A one-dimensional cluster A₂B₂ with contact forces

The real line holds two bosons A of mass 3 and two bosons B of mass 4. H = Σpᵢ²/2mᵢ + Σgᵢⱼδ(xᵢ − xⱼ) over six pairs (ħ = 1), where g(AA) = −2, g(AB) = −1 and g(BB) = −4. Is A₂B₂ stable, and where is the bottom E of its spectrum?

Decimal bounds, including those on the margin of stability, are rounded outwards (lower ones down, upper ones up). Percentages come from the printed bounds.

A pair of reduced mass μ has the cusp exp(−κ|x|), with κ = −μg: κ(AA) = 2 × 3/2 = 3, κ(AB) = 1 × 12/7 = 12/7 and κ(BB) = 4 × 2 = 8. So A₂ is bound at −½ × 3 × 2 = −3, AB is bound at −½ × 12/7 × 1 = −6/7 and B₂ is bound at −½ × 8 × 4 = −16.

Hall–Post: the internal kinetic energy is the sum of the pairs' relative ones with weights (mᵢ + mⱼ)/14, and each weight divides that pair's energy. That gives E ≥ −3/(3/7) − 4 × (6/7)/(1/2) − 16/(4/7) = −293/7 ≥ −41.8572.

Barta: E is at least the least Hψ/ψ of any positive ψ. The product ψ of the six cusps cancels every δ, and decays in each gap at the rate a = Σκ of the pairs spanning it. With vᵢ = −∂ᵢ ln ψ/mᵢ, the four orderings up to reflection have
ordering | a | v | Hψ/ψ = −Σ½mv² | probability
AABB | 45/7, 48/7, 80/7 | −15/7, −1/7, −8/7, 20/7 | −675/98 − 3/98 − 128/49 − 800/49 = −181/7 | 606/1231
ABAB | 45/7, 101/7, 80/7 | −15/7, −2, 1, 20/7 | −675/98 − 8 − 3/2 − 800/49 = −229/7 | 288/1231
ABBA | 45/7, 101/7, 45/7 | −15/7, −2, 2, 15/7 | −675/98 − 8 − 8 − 675/98 = −1459/49 | 256/1231
BAAB | 80/7, 101/7, 80/7 | −20/7, −1, 1, 20/7 | −800/49 − 3/2 − 3/2 − 800/49 = −1747/49 | 81/1231
The least value, in BAAB, proves E ≥ −1747/49 ≥ −35.6531. The probabilities go as 1/Πa, halved for ABBA and BAAB with no separate mirror image, and averaging gives E ≤ −249211/8617 ≤ −28.9208.

The v need not be a gradient. Squaring ∂ᵢ + mᵢvᵢ proves E ≥ −max Σ½mv² whenever the separation speeds of two neighbours, before and after their exchange, add up to at least −2g: 4 for AA, 2 for AB and 8 for BB. The optimum rounds to this, with v reversed and negated in mirror images.
ordering | v | Σ½mv²
AABB | −2.39, −0.39, −0.96, 3.04 | 29.1227
ABAB | −2.18, −1.74, 0.83, 2.74 | 29.23235
ABBA | −2.09, −2, 2, 2.09 | 29.1043
BAAB | −2.56, −1, 1, 2.56 | 29.2144
In AABB, for instance, AA has 2 × 2 = 4, AB has −0.57 + 2.57 = 2 with ABAB and BB has 2 × 4 = 8. Hence E ≥ −29.23235.

For an upper bound, let the rate in a gap depend freely on the two groups that it separates: a = 6.7 for A–AB₂, 11.5 for B–A₂B, 7.8 for A₂–B₂ and 14.3 for AB–AB.
ordering | probability | v | Σ½mv² | contacts Σga
AABB | 0.4603 | −67/30, −11/30, −0.925, 2.875 | 25.93 | −13.4 − 7.8 − 46 = −67.2
ABAB | 0.2511 | −67/30, −1.9, 14/15, 2.875 | 32.54 | −6.7 − 14.3 − 11.5 = −32.5
ABBA | 0.2155 | −67/30, −1.9, 1.9, 67/30 | 29.40 | −6.7 − 57.2 − 6.7 = −70.6
BAAB | 0.0731 | −2.875, −14/15, 14/15, 2.875 | 35.68 | −11.5 − 28.6 − 11.5 = −51.6
The unrounded entries give E ≤ −29.0304, and sums of 3, 8 and 24 such functions, with identical particles told apart and then symmetrized, give −29.0552, −29.0855 and −29.0929 (1.3 s).

Against E ≤ −29.0929, relative gaps are 44% for Hall–Post, 23% for Barta and 0.21% for the unrounded v, whose bound is −29.1550 (10 ms). Uncertified, the optimum's multipliers (and the trial state) give probability 0.424 (0.442) to AABB, 0.263 (0.254) to ABAB and 0.229 (0.225) to ABBA, the trial state's three likeliest orderings, while ⟨δ⟩ is 4.15 (4.13) for AA, 4.07 (4.07) for AB and 8.44 (8.42) for BB.

The same bound on the fragments gives thresholds of at least −19.5029 for A + AB₂, −19 for A₂ + B₂, at least −6.0122 for B + A₂B and −12/7 for AB + AB. So A₂B₂ is stable, by at least 9.5900, or about 33% of |E|.